Ground state of a quantum tree with two Dirichlet ends

The wires are CF, FG of length 2; AB, AC, BE, FH, BO, CO of length 3; AD of length 6. On each, the Hamiltonian is −d²/dx². At an end marked O, ψ = 0. At the vertices A to H, ψ is continuous and its outgoing slopes add up to zero. Bound the lowest level λ₁.

Bounds are rounded outwards (lower ones down, upper ones up), and the tabulated energies are rounded up. Gaps come from the printed bounds.

The total length is 28, and cutting AD, BE, CF, FG or FH would isolate a part from O, so rearrangement onto an interval with one free end gives λ₁ ≥ π²/3136 ≥ 0.00314.

The torsion function w solves −w″ = 1. Its vertex values, named after the vertices, obey Σ(own − neighbour's)/ℓ = Σℓ/2, summed over a vertex's wires, of lengths ℓ:

5A − 2B − 2C − D = 36
−2A + 6B − 2E = 27
−2A + 7C − 3F = 24
−A + D = 18
−2B + 2E = 9
−3C + 8F − 3G − 2H = 21
−F + G = 2
−2F + 2H = 9

So (A, B, C, D, E, F, G, H) = (102, 69, 81, 138, 78, 105, 109, 114)/2.

wire | ℓ | w, with x from the first end | maximum | ∫w | ∫w²
AB | 3 | 51 − 4x − x²/2 | 51 at A | 261/2 | 5745
AC | 3 | 51 − 2x − x²/2 | 51 at A | 279/2 | 6515
AD | 6 | 51 + 6x − x²/2 | 69 at D | 378 | 23987
BE | 3 | 69/2 + 3x − x²/2 | 39 at E | 225/2 | 4224
CF | 2 | 81/2 + 7x − x²/2 | 105/2 at F | 281/3 | 4411
FG | 2 | 105/2 + 2x − x²/2 | 109/2 at G | 323/3 | 5797
FH | 3 | 105/2 + 3x − x²/2 | 57 at H | 333/2 | 9246
BO | 3 | 69/2 − 10x − x²/2 | 69/2 at B | 54 | 1270
CO | 3 | 81/2 − 12x − x²/2 | 81/2 at C | 63 | 1733

For a positive function, the least value of −w″/w is a lower bound (Barta), so λ₁ ≥ 1/max w ≥ 0.01449. As a trial state, w gives λ₁ ≤ ∫w/∫w² ≈ 1245/62928, at most 0.01979.

A bound on λ₂ comes from the trace of the Green function. Between vertices it is the inverse R of the conductance matrix, and 4R has the lower triangle

A: 12
B: 6 9
C: 6 3 9
D: 12 6 6 36
E: 6 9 3 6 21
F: 6 3 9 6 3 17
G: 6 3 9 6 3 17 25
H: 6 3 9 6 3 17 17 29

Setting ψ = 0 at all vertices lowers no level, and reduces Σ1/λₙ by T = Σℓ(Rᵤᵤ + Rᵤᵥ + Rᵥᵥ)/3 = (81 + 81 + 360 + 117 + 70 + 118 + 189 + 27 + 27)/12 = 535/6. It leaves the lowest levels π²/36 and π²/9. So 1/λ₁ ≤ T + 36/π², or λ₁ ≥ 0.01077, and 1/λ₂ ≤ T + 45/π² − 1/0.01979, or λ₂ ≥ 0.0231.

With more digits, the energy of w is 1245.33/62927.7 ≈ 0.01979, and its variance is 28/62927.7 − 0.01979² ≈ 5.33×10⁻⁵. Temple's bound is 0.01979 − 5.33×10⁻⁵/(0.0231 − 0.01979), so λ₁ ≥ 0.00368, no better than Barta's 0.01449. Each further step solves −v″ = w and replaces w by v. The table gives its energy and variance, and Temple's bound both with λ₂ ≥ 0.0231 and with λ₂ ≥ 0.0465, which an exact count of levels proves.

step | upper | variance | lower, with 0.0231 | with 0.0465 | smaller gap/upper | time so far
1 | 0.01979 | 5.33×10⁻⁵ | 0.00368 | 0.01779 | 10% | <1 ms
2 | 0.019513 | 8.91×10⁻⁷ | 0.019264 | 0.019479 | 0.17% | 1 ms
3 | 0.01949914 | 5.31×10⁻⁸ | 0.0194843 | 0.0194971 | 0.010% | 2 ms
4 | 0.019498116 | 4.8×10⁻⁹ | 0.01949678 | 0.01949793 | 0.00095% | 4 ms